Barta and Temple with polynomials for a linear-plus-quadratic potential in a ball

(a) A particle in the unit ball, with ψ = 0 on the boundary, has H = −∇² + V with V = 2r − 4r² (ħ²/2m = 1). E₀ is its lowest energy with angular momentum ℓ = 1. Enclose E₀.
(b) As in (a), with V = 2r − 12r².

Bounds are rounded outwards (lower ones down, upper ones up), the second level without V is rounded down, and energy variances are rounded up. Gaps and percentages come from the rounded numbers as printed.

(a) Writing ψ = rYf(r), with Y a spherical harmonic, makes f a radial function in 5 dimensions, with ∇²f = f″ + 4f′/r and weight r⁴.

If f > 0 inside, Barta's inequality gives E₀ ≥ inf U, where U = Hf/f.

For f = (1 − r)(1 − r/2) = 1 − 3r/2 + r²/2, Hf = 6/r − 5 + 2r − 7r² + 7r³ − 2r⁴, and
  r(2 − r)(1 − r)(U − 35/2) = 12 − 45r + 113r²/2 − 63r³/2 + 14r⁴ − 4r⁵ = (r − 2/3)²[(1 − r)[4(r − 7/12)² + 437/36] + 23/48] + (6241/432)(r − 50/79)² ≥ 0
so E₀ ≥ 35/2 = 17.5.

For f = (1 − r)(1 + 2r/3 − r²) = 1 − r/3 − 5r²/3 + r³, Hf = 4/(3r) + 50/3 − 16r − 14r²/3 − 2r³ + 26r⁴/3 − 4r⁵, and
  r(3 + 2r − 3r²)(U − 19) = 4 − 3r − 32r² + 49r³ − 14r⁴ + 12r⁵ = (r − 1/2)²[12r(r − 1/12)² + 8 + 527r/12] + (9/2)(r − 2/3)² ≥ 0
so E₀ ≥ 19.

Without V the second level of this sector is j² > 59, with j the second zero of the Bessel function of order 3/2. As
  V + 2 = 2 + 2r − 4r² = (1 − r)(2 + 4r) ≥ 0
H's second level is E₁ ≥ 59 − 2 = 57 = ρ. If E₁ ≥ ρ, then (H − E₀)(H − ρ) ≥ 0, so a state of mean energy η < ρ and variance σ² gives Temple's bounds η − σ²/(ρ − η) ≤ E₀ ≤ η.

For f = 1 − 3r/2 + r²/2, (H − 20)f = 6/r − 25 + 32r − 17r² + 7r³ − 2r⁴. Averaging over the normalized measure, ⟨rⁿ⟩ = 5/(n + 5). Then
  ‖f‖² = ⟨1 − 3r + 13r²/4 − 3r³/2 + r⁴/4⟩ = 1 − 5/2 + 65/28 − 15/16 + 5/36 = 23/1008
  (f, (H − 20)f) = ⟨6/r − 34 + 145r/2 − 155r²/2 + 97r³/2 − 21r⁴ + 13r⁵/2 − r⁶⟩ = 15/2 − 34 + 725/12 − 775/14 + 485/16 − 35/3 + 13/4 − 5/11 = 1/1232
  ‖(H − 20)f‖² = ⟨36/r² − 300/r + 1009 − 1804r + 1958r² − 1462r³ + 837r⁴ − 366r⁵ + 117r⁶ − 28r⁷ + 4r⁸⟩ = 60 − 375 + 1009 − 4510/3 + 9790/7 − 3655/4 + 465 − 183 + 585/11 − 35/3 + 20/13 = 2169/4004
so η = 20 + (1/1232)/(23/1008) = 5069/253 and σ² = (2169/4004)/(23/1008) − (9/253)² < 23.8. Thus E₀ ≥ 5069/253 − 23.8/(57 − 5069/253) > 19.39.

So 19.39 ≤ E₀ ≤ 20.04, a gap of 3.2% of the kinetic energy (20.2). Numerically (uncertified) E₀ ≈ 19.871. On the same scale the lower bounds 17.50, 19.00 and 19.39 miss it by 12%, 4.3% and 2.4%, and the upper by 0.84%.

(b) For f = (1 − r)(1 − r/2) = 1 − 3r/2 + r²/2, Hf = 6/r − 5 + 2r − 15r² + 19r³ − 6r⁴, and
  r(2 − r)(1 − r)(U − 41/3) = 12 − 112r/3 + 45r² − 131r³/3 + 38r⁴ − 12r⁵ = (r − 2/3)²[(9/4)(r − 2)² + r²(79/4 − 12r)] + (128/9)(r − 3/4)² ≥ 0
so E₀ ≥ 41/3 > 13.66.

For f = (1 − r)(1 + r − 5r²/4) = 1 − 9r²/4 + 5r³/4, Hf = 45/2 − 41r/2 − 12r² − 9r³/2 + 59r⁴/2 − 15r⁵, and
  (4 + 4r − 5r²)(U − 97/6) = 76/3 − 170r/3 + 245r²/6 − 58r³ + 60r⁴ = r(r − 3/4)²(32 + 60r) + (3136/57)(r − 19/28)² + 5r²/76 ≥ 0
so E₀ ≥ 97/6 > 16.16.

As
  V + 10 = 10 + 2r − 12r² = (1 − r)(10 + 12r) ≥ 0
H's second level is E₁ ≥ 59 − 10 = 49 = ρ.

For f = 1 − 4r/3 + r²/3, (H − 17)f = 16/(3r) − 61/3 + 74r/3 − 61r²/3 + 50r³/3 − 4r⁴. Averaging over the normalized measure, ⟨rⁿ⟩ = 5/(n + 5). Then
  ‖f‖² = ⟨1 − 8r/3 + 22r²/9 − 8r³/9 + r⁴/9⟩ = 1 − 20/9 + 110/63 − 5/9 + 5/81 = 17/567
  (f, (H − 17)f) = ⟨16/(3r) − 247/9 + 482r/9 − 60r² + 52r³ − 33r⁴ + 98r⁵/9 − 4r⁶/3⟩ = 20/3 − 247/9 + 1205/27 − 300/7 + 65/2 − 55/3 + 49/9 − 20/33 = −1/4158
  ‖(H − 17)f‖² = ⟨256/(9r²) − 1952/(9r) + 6089/9 − 1220r + 14518r²/9 − 15512r³/9 + 4195r⁴/3 − 7876r⁵/9 + 3964r⁶/9 − 400r⁷/3 + 16r⁸⟩ = 1280/27 − 2440/9 + 6089/9 − 3050/3 + 10370/9 − 9695/9 + 20975/27 − 3938/9 + 19820/99 − 500/9 + 80/13 = 4949/3861
so η = 17 + (−1/4158)/(17/567) = 6355/374 and σ² = (4949/3861)/(17/567) − (3/374)² < 42.8. Thus E₀ ≥ 6355/374 − 42.8/(49 − 6355/374) > 15.65.

So 16.16 ≤ E₀ ≤ 17.00, a gap of 4.1% of the kinetic energy (20.3). Numerically (uncertified) E₀ ≈ 16.792. On the same scale the lower bounds 13.66, 16.16 and 15.65 miss it by 15%, 3.1% and 5.6%, and the upper by 1.0%.